Anisotropic chiral Rabi model: bounds on ⟨b†b⟩

A doublet (σz = ±1, σ₊ = σ₋† = |↑⟩⟨↓|) couples to untruncated oscillators a and b. In units of a's quantum,
H = a†a + b†b + 0.6(aσ₊ + a†σ₋) + 1.5(b†σ₊ + bσ₋).
Enclose ⟨b†b⟩ in the lowest of the states that H connects to |0,0,↑⟩ (no quanta in a, none in b).

Bounds are rounded outwards (lower ones down, upper ones up), and pivots are rounded down. Widths come from the printed numbers.

bσ₋ annihilates |0,0,↑⟩, and a†σ₋ and b†σ₊ alternately generate |0,0,↑⟩, |1,0,↓⟩, |1,1,↑⟩, |2,1,↓⟩, |2,2,↑⟩, …. In this chain d(n) = ⟨n|H|n⟩ and β(n) = ⟨n−1|H|n⟩², counting sites from 0.
|j,j,↑⟩: d(2j) = j + j = 2j, β(2j) = 2.25j.
|j+1,j,↓⟩: d(2j+1) = (j+1) + j = 2j + 1, β(2j+1) = 0.36(j+1).
Thus d = 0, 1, 2, 3, 4, 5, 6, 7, … and β = 0, 0.36, 2.25, 0.72, 4.5, 1.08, 6.75, 1.44, ….

The lowest state is a trial state for H + εb†b, whose lowest level therefore obeys E(ε) ≤ E(0) + ε⟨b†b⟩. So E(0) is needed from above, and E(±ε) from below. The state ψ = (100, −98, 64, −21, 10, −2, 1) has Σψ² = 24246 and Σdψ² = 9604 + 8192 + 1323 + 400 + 20 + 6 = 19545, and the links subtract 2(9800√0.36 + 6272√2.25 + 1344√0.72 + 210√4.5 + 20√1.08 + 2√6.75) ≥ 33799.7, so ⟨H⟩ ≤ (19545 − 33799.7)/24246 ≤ −0.5879. Its own value of b†b, (4096 + 441 + 200 + 8 + 3)/24246 ≈ 0.196, is no bound.

For ε = 0.05, d(2j) = 2.05j and d(2j+1) = 2.05j + 1. For any weight q > 0, a link can lower the energy by at most qψ(n)² + (β/q)ψ(n−1)², by a completed square. So H ≥ diag R, with R(n) = d(n) − q(n) − β(n+1)/q(n+1) and q(0) = 0. The weights q(2j) = 1.5j and q(2j+1) = j+1 give
R(2j) = 2.05j − 1.5j − 0.36 = 0.55j − 0.36,
R(2j+1) = 2.05j + 1 − (j+1) − 1.5 = 1.05j − 1.5.
Beyond site 6, R(n) ≥ R(7) = 1.65 ≥ x = −0.5786, so there the pivots of H − x, eliminated inwards by p(n) = d(n) − x − β(n+1)/p(n+1), are at least q(n). From q(7) = 4, rounding down:
p(6): 6.7286 − 1.44/4 → 6.3686
p(5): 5.6786 − 6.75/6.3686 → 4.6187
p(4): 4.6786 − 1.08/4.6187 → 4.4447
p(3): 3.6286 − 4.5/4.4447 → 2.6161
p(2): 2.6286 − 0.72/2.6161 → 2.3533
p(1): 1.5786 − 2.25/2.3533 → 0.6224
p(0): 0.5786 − 0.36/0.6224 → 0.0001
All are positive, so E(0.05) ≥ −0.5786.

For ε = −0.05, d(2j) = 1.95j and d(2j+1) = 1.95j + 1. The same q gives R(2j) = 0.45j − 0.36 and R(2j+1) = 0.95j − 1.5. Beyond site 6, R(n) ≥ R(7) = 1.35 ≥ x = −0.5982, and from q(7) = 4:
p(6): 6.4482 − 1.44/4 → 6.0882
p(5): 5.4982 − 6.75/6.0882 → 4.3894
p(4): 4.4982 − 1.08/4.3894 → 4.2521
p(3): 3.5482 − 4.5/4.2521 → 2.4898
p(2): 2.5482 − 0.72/2.4898 → 2.259
p(1): 1.5982 − 2.25/2.259 → 0.6021
p(0): 0.5982 − 0.36/0.6021 → 0.0002
So E(−0.05) ≥ −0.5982.

Hence ⟨b†b⟩ ≥ (−0.5786 + 0.5879)/0.05 = 0.186 and ⟨b†b⟩ ≤ (−0.5879 + 0.5982)/0.05 = 0.206. With more digits in the energies, and ⟨b†b⟩ ≈ 0.196 as the scale:
last site kept | ε | lower | upper | width/⟨b†b⟩
3 | ±0.1 | −0.05 | 0.46 | 2.6
3 | ±0.01 | −2.22 | 2.62 | 25
3 | ±0.001 | −24.0 | 24.4 | 247
6 | ±0.1 | 0.185 | 0.208 | 0.12
6 | ±0.01 | 0.1932 | 0.1981 | 0.025
6 | ±0.001 | 0.181 | 0.210 | 0.15
10 | ±0.1 | 0.185 | 0.207 | 0.11
10 | ±0.01 | 0.1945 | 0.1968 | 0.012
10 | ±0.001 | 0.19551 | 0.19574 | 0.0012

The curvature −E″(0) ≈ 0.21 adds about 0.21|ε| to the width at small ε, while errors in the energies are divided by |ε|. From the row with last site 10 and ε = ±0.001, 0.19551 ≤ ⟨b†b⟩ ≤ 0.19574.